# Squares that vanish on the high-spin state: the three half-filled orbitals of BeSe⁺ at 3.50 Å, taken as a quartet

BeSe⁺, with its nuclei 3.50 Å apart along z. We keep 3 electrons in 3 localized ROHF/def2-SVP orbitals of the quartet, and freeze the other 34. Half filled in the mean field: 1 = px(Se), 2 = py(Se), 3 = s(Be).

H = Σ h_pq E_pq + ½ Σ (pq|rs) (E_pq E_rs − δ_qr E_ps), where E_pq = a†_p↑ a_q↑ + a†_p↓ a_q↓. It is defined by these rounded integrals, in millihartree, with h_pq = h_qp and (pq|rs) = (qp|rs) = (rs|pq). Any others are zero.
h11 = −1142, h22 = −1142, h33 = −906
(11|11) = 439, (11|22) = 388, (11|33) = 158, (22|22) = 439, (22|33) = 158, (33|33) = 358
(12|12) = 25, (13|13) = 2, (23|23) = 2

Proved bounds are rounded outwards. Means, estimates and other approximate numbers below are rounded one at a time, so a list of them can miss its exact total in the last digit, and one that shows as zero may just be small.

The determinant |↑↑↑⟩, with every spin up, is the only one with its spin, so it is an exact eigenstate. Its energy is E₀ = −1142 − 1142 − 906 + 388 + 158 + 158 − 25 − 2 − 2 = −2515. Is it the lowest state of 3 electrons, and by how much? The aim is to decide that by writing H − E₀ as a sum of squares |A|² = A†A with nothing left over.

Diagonalizing in floating point finds no lower state, so try to prove that there is none.

## Which squares can appear

The squares must add up to zero in this state, so each A must annihilate it. Write E12 for E_pq with p = 1 and q = 2, n1 = E11 and T12 = E12 + E21. The state has no singlet pair to remove and no room to add one, so P_pp = a_p↓ a_p↑ and P_pq = a_q↓ a_p↑ + a_p↓ a_q↑ annihilate it, and so do their adjoints. No electron can move either, so E_pq − δ_pq annihilates it too. Operators that remove a triplet pair don't, so the repulsion of triplet pairs has to be disposed of in some other way. Between the pairs pq and rs it is (pr|qs) − (ps|qr), with the lower triangle
12: 363
13: 0, 156
23: 0, 0, 156

## Cancelling the triplet repulsion

Each electron has two partners, so for any symmetric matrix λ we may subtract λ(1) + λ(2) from the repulsion of every pair if we add 2 λ to h. With three orbitals, λ has just as many elements as the triplet matrix, and cancels it exactly. The diagonal needs λ_pp + λ_qq = (pp|qq) − (pq|pq), and the rest λ_pq = (pq|rr) − (pr|rq), where r is the third orbital:
λ11 = 181.5, λ22 = 181.5, λ33 = −25.5

What remains is H − E₀ = Σ M_xy P_x†P_y + f. Between the pairs pq and rs, M is half of (pr|qs) + (ps|qr) for the shifted repulsion:
P11: 76
P22: 25, 76
P33: 2, 2, 409
P12: 0, 0, 0, 25
P13: 0, 0, 0, 0, 2
P23: 0, 0, 0, 0, 0, 2
The one-electron part f vanishes in the high-spin state. With its highest level taken as zero, it is
f = 178 − 178 n3

## Paying for the one-electron part

Let N_s = Σ |P_pp|² + ½ Σ_{p<q} |P_pq|² count the singlet pairs. It equals (3.75 − S(S + 1))/2 for total spin S, and so does the same sum for the adjoints. Call the margin of a matrix the largest γ for which its quadratic form is still a sum of squares after subtracting γ N_s. It is the lowest eigenvalue between normalized pairs, which we round down and check exactly. M has the margin 4, but f favours pairing the electrons in its lowest eigenvectors, and has to be paid for first.

The squares of the adjoints supply one-electron terms. For different p, q and r,
P_pp P_pp† − P_pp† P_pp = 1 − n_p
P_pq P_pq† − P_pq† P_pq = 2 − n_p − n_q
P_pq P_pp† − P_pp† P_pq = −E_pq
P_rq P_rp† − P_rp† P_rq = −E_pq
So look for a symmetric Q with Σ Q_xy (P_y P_x† − P_x† P_y) = f, up to a multiple of the fixed number of electrons. Then what remains is Σ Q_xy P_y P_x† + Σ (M − Q)_xy P_x†P_y. The simplest solution pays for each level with its own P_pp, and for each hop with the P_pp of the lower of its two orbitals:
Q(P33, P33) = 178
Q has the margin 0 and M − Q has 4, so H − E₀ ≥ 4 N_s.

There are more unknowns than equations, so the other pairs can share the load. A numerical search for the largest total margin reaches about 4.0 (computed, not proved), and its rounded Q gains nothing over the simplest solution, so we keep the simplest one.

## Result

So it is proved that the multiplet with S = 3/2 is the only ground state of this Hamiltonian, as Hund's first rule would suggest, with the energy −2515 exactly, and that every other spin lies above it by at least the amount in the table. Only these orbitals take part, and they were optimized for one spin, so this doesn't settle the molecule's own spin.
The last column comes from diagonalizing in floating point, and isn't part of the proof.

| S | N_s | lower bound on its energy minus E₀ | computed |
| --- | --- | --- | --- |
| 1/2 | 1.5 | 6 | 6.0 |

# The same method for 3 electrons in 3 orbitals of NC···H···H with H1 1.07 Å from C and 2.07 Å from H4

The reacting complex NC···H···H, with H1 1.07 Å from C and 2.07 Å from H4, in a straight line. We keep 3 electrons in 3 localized ROHF/cc-pVDZ orbitals of the doublet, and freeze the other 12. Filled in the mean field: 1 = σ(H1–C). Half filled: 2 = s(H4). Empty: 3 = σ*(H1–C).

H = Σ h_pq E_pq + ½ Σ (pq|rs) (E_pq E_rs − δ_qr E_ps), where E_pq = a†_p↑ a_q↑ + a†_p↓ a_q↓. It is defined by these rounded integrals, in units of 5 millihartree, with h_pq = h_qp and (pq|rs) = (qp|rs) = (rs|pq). Any others are zero.
h11 = −347, h22 = −194, h33 = −156, h12 = 2, h13 = −3, h23 = −11
(11|11) = 142, (11|22) = 44, (11|33) = 133, (22|22) = 125, (22|33) = 50, (33|33) = 136
(12|12) = 1, (13|13) = 31, (23|23) = 2
(11|12) = −5, (11|13) = −5, (11|23) = 7, (22|12) = 3, (22|13) = 7, (22|23) = −10, (33|12) = −4, (33|13) = 4, (33|23) = 7
(12|13) = 3, (12|23) = −1, (13|23) = −1

The determinant |↑↑↑⟩, with every spin up, is the only one with its spin, so it is an exact eigenstate. Its energy is E₀ = −347 − 194 − 156 + 44 + 133 + 50 − 1 − 31 − 2 = −504. Is it the lowest state of 3 electrons, and by how much? The aim is to decide that by writing H − E₀ as a sum of squares |A|² = A†A with nothing left over.

Let E be the lowest energy. Diagonalizing in floating point puts it below E₀, so first prove that.

## A trial state

H is small enough to diagonalize numerically, so we use the ground state and its energy to choose a short trial state, allowing up to seven configurations and 26 determinants in all. For an upper bound, mix these configurations, where |2↑0⟩ means a†_1↑ a†_1↓ a†_2↑ acting on the vacuum, and so on:
φ1 = |2↑0⟩
φ2 = |0↑2⟩
The determinant |2↑0⟩ has the energy −2·347 − 194 + 142 + 2·44 − 1 = −659. By the Slater–Condon rules, the lower triangle of ⟨φi|H + 659|φj⟩ is
φ1: 0
φ2: 31, 387
Take ψ = 10 φ1 − φ2. Then ⟨ψ|H + 659|ψ⟩ = −233 and ⟨ψ|ψ⟩ = 101, so E ≤ −659 − 233/101 ≤ −661.30.

That is at least 157.3 below E₀, so the high-spin state isn't the ground state, and something must be left over. The same squares will then bound how much lower the other spins can be.

## Which squares can appear

The state has no singlet pair to remove and no room to add one, so P_pp = a_p↓ a_p↑ and P_pq = a_q↓ a_p↑ + a_p↓ a_q↑ annihilate it, and so do their adjoints. Operators that remove a triplet pair don't, so the repulsion of triplet pairs has to be disposed of in some other way. Between the pairs pq and rs it is (pr|qs) − (ps|qr), with the lower triangle
12: 43
13: 4, 102
23: −8, −3, 48

## Cancelling the triplet repulsion

Each electron has two partners, so for any symmetric matrix λ we may subtract λ(1) + λ(2) from the repulsion of every pair if we add 2 λ to h. The diagonal needs λ_pp + λ_qq = (pp|qq) − (pq|pq), and the rest λ_pq = (pq|rr) − (pr|rq), where r is the third orbital:
λ11 = 48.5, λ22 = −5.5, λ33 = 53.5, λ12 = −3, λ13 = 8, λ23 = 4

What remains is H − E₀ = Σ M_xy P_x†P_y + f. Between the pairs pq and rs, M is half of (pr|qs) + (ps|qr) for the shifted repulsion:
P11: 45
P22: 1, 136
P33: 31, 2, 29
P12: −2, 6, −1, 1
P13: −13, −1, −4, 3, 31
P23: 3, −14, 3, −1, −1, 2
The one-electron part f vanishes in the high-spin state. With its highest level taken as zero, it is
f = 357 − 201 n1 − 156 n2 − 4 T12 + 13 T13 − 3 T23

## Paying for the one-electron part

Let N_s = Σ |P_pp|² + ½ Σ_{p<q} |P_pq|² count the singlet pairs. It equals (3.75 − S(S + 1))/2 for total spin S, and so does the same sum for the adjoints. M has the margin 0.09, but f favours pairing the electrons in its lowest eigenvectors, and has to be paid for first.

The simplest solution pays for each level with its own P_pp, and for each hop with the P_pp of the lower of its two orbitals:
Q(P11, P11) = 201, Q(P22, P22) = 156, Q(P11, P12) = 4, Q(P11, P13) = −13, Q(P22, P23) = 3
Q has the margin −1.83 and M − Q has −161.56, so H − E₀ ≥ −163.39 N_s.

A numerical search for the largest total margin reaches about −105.65 (computed, not proved), and its rounded Q is
Q(P11, P11) = 149, Q(P22, P22) = 105, Q(P33, P33) = 1.8, Q(P12, P12) = 53.8, Q(P13, P13) = 1, Q(P11, P22) = 0.8, Q(P11, P33) = 16.1, Q(P11, P12) = −1.9, Q(P11, P13) = −11.5, Q(P11, P23) = 1.9, Q(P22, P12) = 6.1, Q(P33, P12) = −0.3, Q(P33, P13) = −1.3, Q(P33, P23) = 0.2, Q(P12, P13) = 2.8, Q(P12, P23) = −0.2, Q(P13, P23) = −0.2
Q has the margin −0.15 and M − Q has −105.71, so H − E₀ ≥ −105.86 N_s.

## Result

So it is proved that the ground state of this Hamiltonian lies between 157.3 and 158.79 below the high-spin state, and that each spin obeys the bound in the table.
The last column comes from diagonalizing in floating point, and isn't part of the proof.

| S | N_s | lower bound on its energy minus E₀ | computed |
| --- | --- | --- | --- |
| 1/2 | 1.5 | −158.79 | −157.55 |

# The same method for 3 electrons in 3 orbitals of NC···H···H with H1 1.10 Å from C and 1.48 Å from H4

The reacting complex NC···H···H, with H1 1.10 Å from C and 1.48 Å from H4, in a straight line. We keep 3 electrons in 3 localized ROHF/cc-pVDZ orbitals of the doublet, and freeze the other 12. Filled in the mean field: 1 = σ(H1–C). Half filled: 2 = s(H4). Empty: 3 = σ*(H1–C).

H = Σ h_pq E_pq + ½ Σ (pq|rs) (E_pq E_rs − δ_qr E_ps), where E_pq = a†_p↑ a_q↑ + a†_p↓ a_q↓. It is defined by these rounded integrals, in units of 5 millihartree, with h_pq = h_qp and (pq|rs) = (qp|rs) = (rs|pq). Any others are zero.
h11 = −356, h22 = −223, h33 = −164, h12 = 1, h13 = −9, h23 = −20
(11|11) = 139, (11|22) = 59, (11|33) = 131, (22|22) = 125, (22|33) = 69, (33|33) = 136
(12|12) = 4, (13|13) = 30, (23|23) = 7
(11|12) = −10, (11|13) = −2, (11|23) = 13, (22|12) = 9, (22|13) = 9, (22|23) = −15, (33|12) = −6, (33|13) = 7, (33|23) = 11
(12|13) = 6, (12|23) = −3, (13|23) = −2

The determinant |↑↑↑⟩, with every spin up, is the only one with its spin, so it is an exact eigenstate. Its energy is E₀ = −356 − 223 − 164 + 59 + 131 + 69 − 4 − 30 − 7 = −525. Is it the lowest state of 3 electrons, and by how much? The aim is to decide that by writing H − E₀ as a sum of squares |A|² = A†A with nothing left over.

Let E be the lowest energy. Diagonalizing in floating point puts it below E₀, so first prove that.

## A trial state

H is small enough to diagonalize numerically, so we use the ground state and its energy to choose a short trial state, allowing up to seven configurations and 26 determinants in all. For an upper bound, mix these configurations, where |2↑0⟩ means a†_1↑ a†_1↓ a†_2↑ acting on the vacuum, and so on:
φ1 = |2↑0⟩
φ2 = |0↑2⟩
The determinant |2↑0⟩ has the energy −2·356 − 223 + 139 + 2·59 − 4 = −682. By the Slater–Condon rules, the lower triangle of ⟨φi|H + 682|φj⟩ is
φ1: 0
φ2: 30, 398
Take ψ = 10 φ1 − φ2. Then ⟨ψ|H + 682|ψ⟩ = −202 and ⟨ψ|ψ⟩ = 101, so E ≤ −682 − 202/101 ≤ −684.00.

That is at least 159 below E₀, so the high-spin state isn't the ground state, and something must be left over.

## Which squares can appear

The state has no singlet pair to remove and no room to add one, so P_pp = a_p↓ a_p↑ and P_pq = a_q↓ a_p↑ + a_p↓ a_q↑ annihilate it, and so do their adjoints. Operators that remove a triplet pair don't, so the repulsion of triplet pairs has to be disposed of in some other way. Between the pairs pq and rs it is (pr|qs) − (ps|qr), with the lower triangle
12: 55
13: 7, 101
23: −12, −4, 62

## Cancelling the triplet repulsion

Each electron has two partners, so for any symmetric matrix λ we may subtract λ(1) + λ(2) from the repulsion of every pair if we add 2 λ to h. The diagonal needs λ_pp + λ_qq = (pp|qq) − (pq|pq), and the rest λ_pq = (pq|rr) − (pr|rq), where r is the third orbital:
λ11 = 47, λ22 = 8, λ33 = 54, λ12 = −4, λ13 = 12, λ23 = 7

What remains is H − E₀ = Σ M_xy P_x†P_y + f. Between the pairs pq and rs, M is half of (pr|qs) + (ps|qr) for the shifted repulsion:
P11: 45
P22: 4, 109
P33: 30, 7, 28
P12: −6, 13, −2, 4
P13: −14, −3, −5, 6, 30
P23: 6, −22, 4, −3, −2, 7
The one-electron part f vanishes in the high-spin state. With its highest level taken as zero, it is
f = 357 − 206 n1 − 151 n2 − 7 T12 + 15 T13 − 6 T23

## Paying for the one-electron part

Let N_s = Σ |P_pp|² + ½ Σ_{p<q} |P_pq|² count the singlet pairs. It equals (3.75 − S(S + 1))/2 for total spin S, and so does the same sum for the adjoints. M has the margin 0.61, but f favours pairing the electrons in its lowest eigenvectors, and has to be paid for first.

The simplest solution pays for each level with its own P_pp, and for each hop with the P_pp of the lower of its two orbitals:
Q(P11, P11) = 206, Q(P22, P22) = 151, Q(P11, P12) = 7, Q(P11, P13) = −15, Q(P22, P23) = 6
Q has the margin −2.63 and M − Q has −168.12, so H − E₀ ≥ −170.75 N_s.

A numerical search for the largest total margin reaches about −106.95 (computed, not proved), and its rounded Q is
Q(P11, P11) = 150.3, Q(P22, P22) = 96.7, Q(P33, P33) = 1.6, Q(P12, P12) = 57.4, Q(P13, P13) = 1.5, Q(P23, P23) = 0.1, Q(P11, P22) = 3.6, Q(P11, P33) = 15.6, Q(P11, P12) = −5.8, Q(P11, P13) = −12.5, Q(P11, P23) = 3.9, Q(P22, P33) = 0.1, Q(P22, P12) = 13.2, Q(P22, P23) = −0.1, Q(P33, P12) = −0.8, Q(P33, P13) = −1.3, Q(P33, P23) = 0.4, Q(P12, P13) = 5.7, Q(P12, P23) = −1.2, Q(P13, P23) = −0.4
Q has the margin −0.1 and M − Q has −106.96, so H − E₀ ≥ −107.06 N_s.

## Result

So it is proved that the ground state of this Hamiltonian lies between 159 and 160.59 below the high-spin state, and that each spin obeys the bound in the table.
The last column comes from diagonalizing in floating point, and isn't part of the proof.

| S | N_s | lower bound on its energy minus E₀ | computed |
| --- | --- | --- | --- |
| 1/2 | 1.5 | −160.59 | −159.55 |

# The same method for 3 electrons in 3 orbitals of NC···H···H with H1 1.46 Å from C and 0.89 Å from H4

The reacting complex NC···H···H, with H1 1.46 Å from C and 0.89 Å from H4, in a straight line. We keep 3 electrons in 3 localized ROHF/cc-pVDZ orbitals of the doublet, and freeze the other 12. Filled in the mean field: 1 = σ(C–H1–H4). Half filled: 2 = sp(C) − s(H4). Empty: 3 = σ*(C–H1–H4).

H = Σ h_pq E_pq + ½ Σ (pq|rs) (E_pq E_rs − δ_qr E_ps), where E_pq = a†_p↑ a_q↑ + a†_p↓ a_q↓. It is defined by these rounded integrals, in units of 5 millihartree, with h_pq = h_qp and (pq|rs) = (qp|rs) = (rs|pq). Any others are zero.
h11 = −334, h22 = −261, h33 = −169, h13 = 22, h23 = −9
(11|11) = 109, (11|22) = 94, (11|33) = 111, (22|22) = 94, (22|33) = 96, (33|33) = 123
(12|12) = 30, (13|13) = 23, (23|23) = 22
(11|13) = −15, (11|23) = 6, (22|12) = 1, (22|13) = 3, (22|23) = 2, (33|12) = −10, (33|13) = −17, (33|23) = −1
(12|13) = 3, (12|23) = 21, (13|23) = −5

The determinant |↑↑↑⟩, with every spin up, is the only one with its spin, so it is an exact eigenstate. Its energy is E₀ = −334 − 261 − 169 + 94 + 111 + 96 − 30 − 23 − 22 = −538. Is it the lowest state of 3 electrons, and by how much? The aim is to decide that by writing H − E₀ as a sum of squares |A|² = A†A with nothing left over.

Let E be the lowest energy. Diagonalizing in floating point puts it below E₀, so first prove that.

## A trial state

H is small enough to diagonalize numerically, so we use the ground state and its energy to choose a short trial state, allowing up to seven configurations and 26 determinants in all. For an upper bound, mix these configurations, where |2↑0⟩ means a†_1↑ a†_1↓ a†_2↑ acting on the vacuum, and so on:
φ1 = |2↑0⟩
φ2 = |↑↑↓⟩ − 2|↑↓↑⟩ + |↓↑↑⟩
The determinant |2↑0⟩ has the energy −2·334 − 261 + 109 + 2·94 − 30 = −662. By the Slater–Condon rules, the lower triangle of ⟨φi|H + 662|φj⟩ is
φ1: 0
φ2: −63, 1212
Take ψ = 20 φ1 + φ2. Then ⟨ψ|H + 662|ψ⟩ = −1308 and ⟨ψ|ψ⟩ = 406, so E ≤ −662 − 1308/406 ≤ −665.22.

That is at least 127.22 below E₀, so the high-spin state isn't the ground state, and something must be left over.

## Which squares can appear

The state has no singlet pair to remove and no room to add one, so P_pp = a_p↓ a_p↑ and P_pq = a_q↓ a_p↑ + a_p↓ a_q↑ annihilate it, and so do their adjoints. Operators that remove a triplet pair don't, so the repulsion of triplet pairs has to be disposed of in some other way. Between the pairs pq and rs it is (pr|qs) − (ps|qr), with the lower triangle
12: 64
13: 3, 88
23: 18, −5, 74

## Cancelling the triplet repulsion

Each electron has two partners, so for any symmetric matrix λ we may subtract λ(1) + λ(2) from the repulsion of every pair if we add 2 λ to h. The diagonal needs λ_pp + λ_qq = (pp|qq) − (pq|pq), and the rest λ_pq = (pq|rr) − (pr|rq), where r is the third orbital:
λ11 = 39, λ22 = 25, λ33 = 49, λ12 = −5, λ13 = −18, λ23 = 3

What remains is H − E₀ = Σ M_xy P_x†P_y + f. Between the pairs pq and rs, M is half of (pr|qs) + (ps|qr) for the shifted repulsion:
P11: 31
P22: 30, 44
P33: 23, 22, 25
P12: 5, 6, −5, 30
P13: 3, 21, 1, 3, 23
P23: 3, −1, −4, 21, −5, 22
The one-electron part f vanishes in the high-spin state. With its highest level taken as zero, it is
f = 325 − 185 n1 − 140 n2 − 10 T12 − 14 T13 − 3 T23

## Paying for the one-electron part

Let N_s = Σ |P_pp|² + ½ Σ_{p<q} |P_pq|² count the singlet pairs. It equals (3.75 − S(S + 1))/2 for total spin S, and so does the same sum for the adjoints. M has the margin 0.14, but f favours pairing the electrons in its lowest eigenvectors, and has to be paid for first.

The simplest solution pays for each level with its own P_pp, and for each hop with the P_pp of the lower of its two orbitals:
Q(P11, P11) = 185, Q(P22, P22) = 140, Q(P11, P12) = 10, Q(P11, P13) = 14, Q(P22, P23) = 3
Q has the margin −3.15 and M − Q has −171.21, so H − E₀ ≥ −174.36 N_s.

A numerical search for the largest total margin reaches about −86.58 (computed, not proved), and its rounded Q is
Q(P11, P11) = 116.4, Q(P22, P22) = 69.9, Q(P33, P33) = 1.3, Q(P12, P12) = 71.6, Q(P13, P13) = 0.2, Q(P23, P23) = 1.7, Q(P11, P22) = 27.8, Q(P11, P33) = 11.6, Q(P11, P12) = 5.2, Q(P11, P13) = 2.8, Q(P11, P23) = 2.1, Q(P22, P33) = 2.6, Q(P22, P12) = 4.4, Q(P22, P23) = 0.5, Q(P33, P12) = −1.8, Q(P33, P13) = 0.2, Q(P33, P23) = −0.1, Q(P12, P13) = 2.6, Q(P12, P23) = 11, Q(P13, P23) = 0.4
Q has the margin −0.08 and M − Q has −86.75, so H − E₀ ≥ −86.83 N_s.

## Result

So it is proved that the ground state of this Hamiltonian lies between 127.22 and 130.25 below the high-spin state, and that each spin obeys the bound in the table.
The last column comes from diagonalizing in floating point, and isn't part of the proof.

| S | N_s | lower bound on its energy minus E₀ | computed |
| --- | --- | --- | --- |
| 1/2 | 1.5 | −130.245 | −129.33 |